Quantum energy of a crystal with the rock-salt structure at T = 1/4

An infinite crystal has lattice vectors (0, 1, 1), (1, 0, 1) and (1, 1, 0), with A of mass 1 at (0, 0, 0) and B of mass 3 at (1, 0, 0). Each pair along a unit vector n has energy ½κ(n·(u − u′))² in its displacements, with κ = 6 at distance 1 and κ = 1 at distance √2. With ħ and Boltzmann's constant 1, bound W, the excess of the quantum over the classical mean energy per mode.

Bounds are rounded outwards (lower ones down, upper ones up), and the gaps between them come from the printed numbers.

W is the mean of g = T(y coth y − 1), y = 2√x, over the eigenvalues x = ω² of D, the matrix of force constants with each row divided by the mass of its site. As a sum of 2Tx/(x + ν²) over Matsubara frequencies ν, g(x) has derivatives of alternating sign. Since (a − b)² ≤ 2a² + 2b² for each spring, x is at most twice the highest ω² of one atom with the rest clamped, so x ≤ 32.

Site A has six springs of 6 to mass 3 and twelve springs of 1 to mass 1, so its own block of D has eigenvalues 16, 16, 16 and it adds to tr D² 3×16² + 6×12 + 12×1 = 852.
Site B has six springs of 6 to mass 1 and twelve springs of 1 to mass 3, so its own block of D has eigenvalues 16/3, 16/3, 16/3 and it adds to tr D² 3×(16/3)² + 6×12 + 12×1/9 = 476/3.

For k = 0, 1, …, the moments mₖ = ⟨xᵏ⟩ begin 1, 32/3, 1516/9, 26932/9, 4474247/81, 252464522/243. The means of (32 − x)xᵏ begin 64/3, 1556/9, 21580/9, 3282169/81, 177063190/243, 9798898235/729.

A Gauss, Radau or Lobatto rule replaces the spectrum by a few weighted nodes with the same moments up to order K, fixing none, one or both ends of x's range as nodes. The others are the roots of a polynomial that is orthogonal under the weight which vanishes at those ends. The rule integrates a Hermite interpolant of g, whose remainder has one sign, so rules with a node at 0 give lower bounds and the others upper bounds.
K = 1: Lobatto gives (2/3) g(0) + (1/3) g(32), so W ≥ 0.859.
   Gauss gives g(32/3), so W ≤ 1.384.
K = 2: Radau gives (123/379) g(0) + (256/379) g(379/24), so W ≥ 1.173.
   Radau gives 0.8928 g(389/48) + (123/1147) g(32) ≈ 1.048 + 0.277, so W ≤ 1.325.
K = 3: Lobatto gives 0.2771 g(0) + 0.6875 g(5395/389) + 0.03535 g(32) ≈ 0 + 1.108 + 0.091, so W ≥ 1.199.
   Gauss, from the roots of 1107x² − 24213x + 71804, gives 0.5182 g(3.538) + 0.48178 g(18.335) ≈ 0.3583 + 0.9110, so W ≤ 1.270.
K = 4: Radau, from the roots of 646236x² − 15516876x + 63741209, gives 0.1111 g(0) + 0.4448 g(5.260) + 0.4441 g(18.75) ≈ 0 + 0.399 + 0.850, so W ≥ 1.249.
   Radau, from the roots of x² − 21.16x + 59.08, gives 0.4984 g(3.310) + 0.4971 g(17.85) + 0.004502 g(32) ≈ 0.329 + 0.926 + 0.012, so W ≤ 1.267.

Gaps are relative to the last row's midpoint, W ≈ 1.26, and some odd K are skipped.
K | W ≥ | W ≤ | gap/W
5 | 1.2547 | 1.2641 | 0.75%
6 | 1.2599 | 1.2635 | 0.29%
7 | 1.2603 | 1.2622 | 0.15%
8 | 1.26123 | 1.26206 | 0.066%
10 | 1.26170 | 1.26189 | 0.015%
12 | 1.261756 | 1.261806 | 0.0040%
These rules and 12 exact moments took 0.6 s. The Wigner–Kirkwood series begins with about 3.556 − 14.97 + 101.3 − 748.2 ≈ −658.3, with growing terms. At K = 8, knowing only x ≤ 64 gives W ≤ 1.26213, and having no ceiling W ≤ 1.26220, which multiply the gap by 1.1 and 1.2.

Taking diagonal elements on A alone, with moments 1, 16, 284, 5186, 288781/3, 16299889/9, …, bounds its kinetic energy per coordinate: 0.975550 ≤ ⟨p²/2m⟩ ≤ 0.975562, where classically it is 1/8.